Temple and Schur bounds for Ni₂Cr₂ as a butterfly

Sites 1, 2 are Ni²⁺ (s = 1); sites 3, 4 are Cr³⁺ (s = 3/2). H = Σ J Sᵢ·Sⱼ over 5 bonds (model values, cm⁻¹):
J = 20 on 2–3
J = 16 on 1–4, 2–4
J = 12 on 1–3
J = 10 on 1–2
Bound E(S), the lowest energy of total spin S, and find the ground state's spin.

Bounds are rounded outwards (lower ones down, upper ones up), and the terms of Schur's sum are rounded up. Errors and differences come from the printed numbers.

With S(…) summing spins, H is H₀ = 10 S₁·S₂ + 16 S(1,2)·S(3,4) plus V = −4 S₁·S₃ + 4 S₂·S₃. If S(1,2) and S(3,4) have spins a and b, H₀ has Kambe's levels ε = −3 a(a+1) − 8 b(b+1) + 8 S(S+1) − 20. Piece by piece,
  −4 S₁·S₃ ≥ −4×1×(3/2) = −6
  4 S₂·S₃ ≥ −4×1×(3/2 + 1) = −10
So V ≥ −6 − 10 = −16.

By Weyl, a sector's nth level is at least its nth ε − 16; ρ is this bound for n = 2. Its first Kambe state has ⟨H⟩ = η ≥ E, where each bond of V adds J × projection factors × the dot product of the groups it joins. V's squared elements w to other states follow from 6j symbols, and only nonzero ones are listed. Temple gives E ≥ η − Σw/(ρ − η) if η < ρ. The Schur complement gives E ≥ L if L < ρ and Σ w/(ε − 16 − L) ≤ η − L.

S = 1, 7 multiplets: (a, b) = (2, 3) at ε = −118, (2, 2) at −70, (1, 2) at −58, (2, 1) at −38, …
  η = −118 − 4×(1/2)×(1/2)×(−8) + 4×(1/2)×(1/2)×(−8) = −118, and ρ = −86.
  To (1, 2) at −58: w = (−4 − 4)²×21/40 = 33.6
  Temple: E ≥ −118 − 33.6/32 ≥ −119.050.
  Schur: L = −118.751 works, as 33.6/44.751 ≤ 0.7509 ≤ 0.751.

S = 0, 3 multiplets: (a, b) = (2, 2) at ε = −86, (1, 1) at −42, (0, 0) at −20.
  η = −86 − 4×(1/2)×(1/2)×(−6) + 4×(1/2)×(1/2)×(−6) = −86, and ρ = −58.
  To (1, 1) at −42: w = (−4 − 4)²×1 = 64
  Temple: E ≥ −86 − 64/28 ≥ −88.286.
  Schur: L = −88.125 works, as 64/30.125 ≤ 2.1245 ≤ 2.125.

S = 2, 8 multiplets: (a, b) = (2, 3) at ε = −86, (1, 3) at −74, (2, 2) at −38, (1, 2) at −26, …
  η = −86 − 4×(1/2)×(1/2)×(−6) + 4×(1/2)×(1/2)×(−6) = −86, and ρ = −90.
  To (1, 3) at −74: w = (−4 − 4)²×1/2 = 32
  To (1, 2) at −26: w = (−4 − 4)²×7/20 = 22.4
  Temple fails, as η ≥ ρ.
  Schur: L = −94.147 works, as 32/4.147 + 22.4/52.147 ≤ 7.7165 + 0.4296 = 8.1461 ≤ 8.147.

Diagonalization certifies −118.56543 ≤ E(1) ≤ −118.56542. Errors from that upper end, relative to η − E ≈ −118 + 118.56542 = 0.56542, with Schur and Ritz keeping the lowest Kambe states exactly:
  Weyl: ≥ −134 (2730%)
  Temple: ≥ −119.050 (86%)
  1 state: ≥ −118.751 (33%), ≤ −118 (100%)
  2 states: ≥ −118.755 (34%), ≤ −118.000 (100%)
  3 states: ≥ −118.5670 (0.28%), ≤ −118.5571 (1.5%)
  5 states: ≥ −118.5670 (0.28%), ≤ −118.5572 (1.5%)
  6 states: ≥ −118.56544 (<0.01%), ≤ −118.56536 (0.011%)
Schur's bound holds at every size, but need not rise with it.

For other spins Weyl gives E(3) ≥ −54 from (2, 3), E(4) ≥ 10 from (2, 3), E(5) ≥ 90 from (2, 3). So S = 1 is lowest, by between −94.147 + 118.56542 = 24.41842 and −86 + 118.56543 = 32.56543 cm⁻¹.